The Neumann gap of a polyomino of 22 squares

· · A B · · ·
C D E F G · ·
· · H I J K L
M N O P · · ·
· Q R S · · ·
T U · · · · ·
V · · · · · ·

With ∂ψ/∂n = 0 on the boundary of these 22 unit squares, the continuum −∇² has λ₁ = 0. Bound λ₂. Does the Payne–Weinberger bound for convex regions survive?

Bounds are rounded outwards (lower ones down, upper ones up). Widths come from the printed bounds.

Let m be the mean of ψ on a square. Over adjacent pairs, Σ(m − m′)² ≤ ∫|∇ψ|², and the variance within the squares is at most ∫|∇ψ|²/π². Adding the variances between and within them gives 1/λ₂ ≤ 1/a + 1/π², where a is the gap of the squares' graph Laplacian.

Dropping BF, FI, GJ, OP, QR and RS leaves a tree. Join every pair of squares by its path. By Cauchy–Schwarz, 22/a is at most the largest total length of the paths through one link.

link | smaller side | sizes | each side's summed distances to it | total length
HO | MNOQRTUV | 8, 14 | 18, 31 | 8×14 + 14×18 + 8×31 = 612
NO | MNQTUV | 6, 16 | 11, 46 | 6×16 + 16×11 + 6×46 = 548
EH | ABCDEFG | 7, 15 | 9, 41 | 7×15 + 15×9 + 7×41 = 527
HI | IJKLPS | 6, 16 | 9, 42 | 6×16 + 16×9 + 6×42 = 492
NQ | QTUV | 4, 18 | 6, 63 | 4×18 + 18×6 + 4×63 = 432
QU | TUV | 3, 19 | 3, 81 | 3×19 + 19×3 + 3×81 = 357
IJ | JKL | 3, 19 | 3, 61 | 3×19 + 19×3 + 3×61 = 297
TU | TV | 2, 20 | 1, 100 | 2×20 + 20×1 + 2×100 = 260
JK | KL | 2, 20 | 1, 80 | 2×20 + 20×1 + 2×80 = 220
IP | PS | 2, 20 | 1, 64 | 2×20 + 20×1 + 2×64 = 188
AE | AB | 2, 20 | 1, 62 | 2×20 + 20×1 + 2×62 = 184
DE | CD | 2, 20 | 1, 62 | 2×20 + 20×1 + 2×62 = 184
EF | FG | 2, 20 | 1, 62 | 2×20 + 20×1 + 2×62 = 184
TV | V | 1, 21 | 0, 120 | 21 + 120 = 141
KL | L | 1, 21 | 0, 100 | 21 + 100 = 121
PS | S | 1, 21 | 0, 84 | 21 + 84 = 105
AB | B | 1, 21 | 0, 82 | 21 + 82 = 103
CD | C | 1, 21 | 0, 82 | 21 + 82 = 103
FG | G | 1, 21 | 0, 82 | 21 + 82 = 103
MN | M | 1, 21 | 0, 72 | 21 + 72 = 93
OR | R | 1, 21 | 0, 62 | 21 + 62 = 83

So a ≥ 11/306 and λ₂ ≥ 0.0358. The full Laplacian has the diagonal (2, 2, 1, 2, 4, 4, 2, 3, 4, 3, 2, 1, 1, 3, 4, 3, 3, 3, 2, 2, 2, 1). With 0.107 taken off it, the pivots are 1.89, 1.36, 0.893, 0.773, 1.87, 2.13, 1.42, 2.01, 2.20, 1.13, 1.01, −0.100, 0.893, 1.77, 4.92, 4.97, 2.26, 2.12, 1.28, 1.89, 0.773, 0.0037. Only L's is negative, so a > 0.107 and λ₂ ≥ 0.105. From above, try a bilinear ψ with these corner values:

  ·   · −10 −10 −10   ·   ·   ·
−11 −10  −9  −9  −9  −9   ·   ·
−11 −10  −7  −6  −8 −10 −13 −14
 10   9   3  −1  −4 −10 −13 −14
 10  10   8   4   3   ·   ·   ·
 20  16  12   6   4   ·   ·   ·
 21  20  17   ·   ·   ·   ·   ·
 22  22   ·   ·   ·   ·   ·   ·

Summed from A to V, ∫|∇ψ|² = (6 + 6 + 6 + 34 + 40 + 34 + 10 + 376 + 160 + 136 + 54 + 6 + 4 + 166 + 246 + 244 + 208 + 208 + 28 + 84 + 196 + 16)/6 = 378, ∫ψ² = (3252 + 3252 + 3972 + 2932 + 2182 + 2320 + 2920 + 454 + 892 + 2368 + 4788 + 6564 + 3424 + 2104 + 564 + 130 + 4864 + 2128 + 664 + 13380 + 9604 + 16264)/36 = 14837/6 and ∫ψ = −5/2. Without its mean, ψ gives λ₂ ≤ 0.153. On triangles of diameter h, Crouzeix–Raviart elements with Liu's correction, and conforming linear ones, give these lower and upper bounds:

h | edges | lower | upper | width/upper | time
1 | 149 | 0.121 | 0.155 | 22% | 10 ms
1/2 | 562 | 0.129 | 0.143 | 9.8% | 20 ms
1/4 | 2180 | 0.1333 | 0.1385 | 3.8% | 50 ms
1/8 | 8584 | 0.1348 | 0.1369 | 1.5% | 0.5 s (also bounding λ₃ to λ₆)

The farthest corners are 7 apart across and 5 in height. For a convex region, Payne and Weinberger would give λ₂ ≥ π²/74 = 0.133. Here it happens to hold, since λ₂ ≥ 0.1348.